Stability against breakup of K⁺ π⁺ π⁻ μ⁻

Four point charges move in continuous three-dimensional space, with H = Σ pᵢ²/2mᵢ + Σᵢ<ⱼ qᵢqⱼ/rᵢⱼ and ħ = 1. Particles 1 to 4 are K⁺, π⁺, π⁻, μ⁻, with charges +1, +1, −1, −1 and masses 4.672, 1.321, 1.321, 1 in muon masses, so that energies are in muonic hartree. Only Coulomb forces act, and nothing decays. E is the bottom of the spectrum, at zero total momentum. Labels such as 13 name groups of particles. Is there a bound state, and by how much?

All bounds are rounded outwards (lower ones down, upper ones up), with T and the required −V rounded up. Percentages come from the printed numbers and, except the first trial function's, are rounded down.

By the HVZ theorem the continuum starts at the lowest breakup into two fragments. A trial energy proves binding only against lower bounds on those. A fragment with no attraction counts as 0, and a pair with attraction −g/r and ν = 1/mᵢ + 1/mⱼ has −g²/(2ν). Triples are bounded below by a verified local energy (Barta) or by their pairs. Upper bounds come from Gaussians or from their own breakups. Rounded outwards:
13 (K⁺ π⁻): g = 1, ν = 1/4.672 + 1/1.321, energy [−0.51492, −0.51491]
14 (K⁺ μ⁻): g = 1, ν = 1/4.672 + 1, energy [−0.41185, −0.41184]
23 (π⁺ π⁻): g = 1, ν = 1/1.321 + 1/1.321, energy −0.33025
24 (π⁺ μ⁻): g = 1, ν = 1/1.321 + 1, energy [−0.28458, −0.28457]
123 (K⁺ π⁺ π⁻): [−0.51577, −0.51491], not shown to be below its pair 13
124 (K⁺ π⁺ μ⁻): [−0.41264, −0.41184], not shown to be below its pair 14
134 (K⁺ π⁻ μ⁻): [−0.51646, −0.51491], not shown to be below its pair 13
234 (π⁺ π⁻ μ⁻): [−0.33297, −0.33100], at least 0.22% below its pair 23

The breakups are:
fragments | their charges | energy
13 + 24 | 0, 0 | [−0.79950, −0.79948]
14 + 23 | 0, 0 | [−0.74210, −0.74209]
134 + 2 | −1, +1 | [−0.51646, −0.51491]
123 + 4 | +1, −1 | [−0.51577, −0.51491]
124 + 3 | +1, −1 | [−0.41264, −0.41184]
234 + 1 | −1, +1 | [−0.33297, −0.33100]
12 + 34 | +2, −2 | 0
The lowest is 13 + 24.

A first trial function is exp(−Σ aᵢⱼrᵢⱼ²), with a₁₃ = 0.30, a₁₄ = 0.0013, a₂₃ = 8.3×10⁻⁴, a₂₄ = 0.091 and the rest zero. Its kinetic energy is (3/2)Σaν ≈ (3/2)(0.30 × 0.9710 + 0.0013 × 1.214 + 8.3×10⁻⁴ × 1.514 + 0.091 × 1.757) ≈ 0.681. Each ⟨1/r⟩ is √(8/(πΩ)), where Ω is the pair's resistance in a network of conductances aᵢⱼ: Ω₁₂ = 474.1, Ω₁₃ = 3.328, Ω₁₄ = 471.6, Ω₂₃ = 474.8, Ω₂₄ = 10.93, Ω₃₄ = 472.4. The potential energy is 0.07329 − 0.8747 − 0.07348 − 0.07323 − 0.4827 + 0.07342 ≈ −1.357. The total, about −0.676, is 15% short of −0.79950.

Sums of such Gaussians, with every aᵢⱼ locally optimized as a random search adds terms, under a growing cap on their widths, give in ball arithmetic the upper bounds U. Margins are relative, and rounded down.
Gaussians | U | margin below −0.79950 | seconds
1 | −0.674 | −15.7% | 0.1
3 | −0.771 | −3.57% | 0.4
8 | −0.795 | −0.563% | 1.1
20 | −0.79857 | −0.117% | 2.4
60 | −0.80758 | 1.01% | 6.0
200 | −0.80839 | 1.11% | 21
With one Gaussian, this search didn't improve on the function above.

U first passes −0.79950 with 60 Gaussians. The system is bound, by at least 0.00889. A separate splitting of H into triples gives E ≥ −0.9122, so the binding energy is at most 0.113.

In the last trial state (⟨1/r⟩ is rounded so as to raise the energy, and ⟨r⟩ is uncertified):
pairs | qᵢqⱼ | ⟨1/r⟩ | ⟨r⟩ | ⟨r⟩ of the pair alone
12 | +1 | 0.30964 | 4.54 | –
13 | −1 | 0.89939 | 1.79 | 1.46
14 | −1 | 0.43348 | 4.18 | 1.82
23 | −1 | 0.37869 | 4.40 | 2.27
24 | −1 | 0.52252 | 2.86 | 2.64
34 | +1 | 0.30768 | 4.67 | –
Its potential energy is thus V ≤ −1.6167, and its kinetic energy is found to be T ≤ 0.51751/m₁ + 0.18556/m₂ + 0.45970/m₃ + 0.20917/m₄. For other masses the same state, best dilated, gives E ≤ −V²/(4T). That proves binding if it's below each breakup whose fragments don't have opposite charges, since a 1/r tail binds any that do. For example:
change | T | E ≤ | those breakups ≥ | verdict
m₁ × 0.8 | 0.83610 | −0.7815 | −0.7726 (13 + 24) | bound
m₁ × 1.25 | 0.78625 | −0.8310 | −0.8233 (13 + 24) | bound
m₂ × 0.8 | 0.84352 | −0.7746 | −0.7719 (13 + 24) | bound
m₂ × 1.25 | 0.78031 | −0.8373 | −0.8264 (13 + 24) | bound
m₃ × 0.8 | 0.89541 | −0.7297 | −0.7156 (13 + 24) | bound
m₃ × 1.25 | 0.73881 | −0.8844 | −0.8946 (13 + 24) | undecided
m₄ × 0.8 | 0.86070 | −0.7591 | −0.7641 (13 + 24) | undecided
m₄ × 1.25 | 0.76657 | −0.8524 | −0.8361 (13 + 24) | bound
At the original masses it's enough that −V ≥ 1.6079 > √(4 × 0.80841 × 0.79950). The repulsions add up to at most 0.6174 and can only raise thresholds, so they could all be 1.4% stronger.

Suppose that only one level of the trial state's symmetry lay below ρ = −0.79950, which isn't proved. With the state's variance of 0.0289 and ρ − U ≥ 0.00889, Temple's inequality would give E ≥ −0.808392 − 0.0289/0.00889 ≥ −4.06, no better than −0.9122. A further calculation, which weights the residual by the inverse kinetic energy (Lehmann and Goerisch), would give −0.81759. Without the hypothesis, this shows only that some level lies between that value and ρ.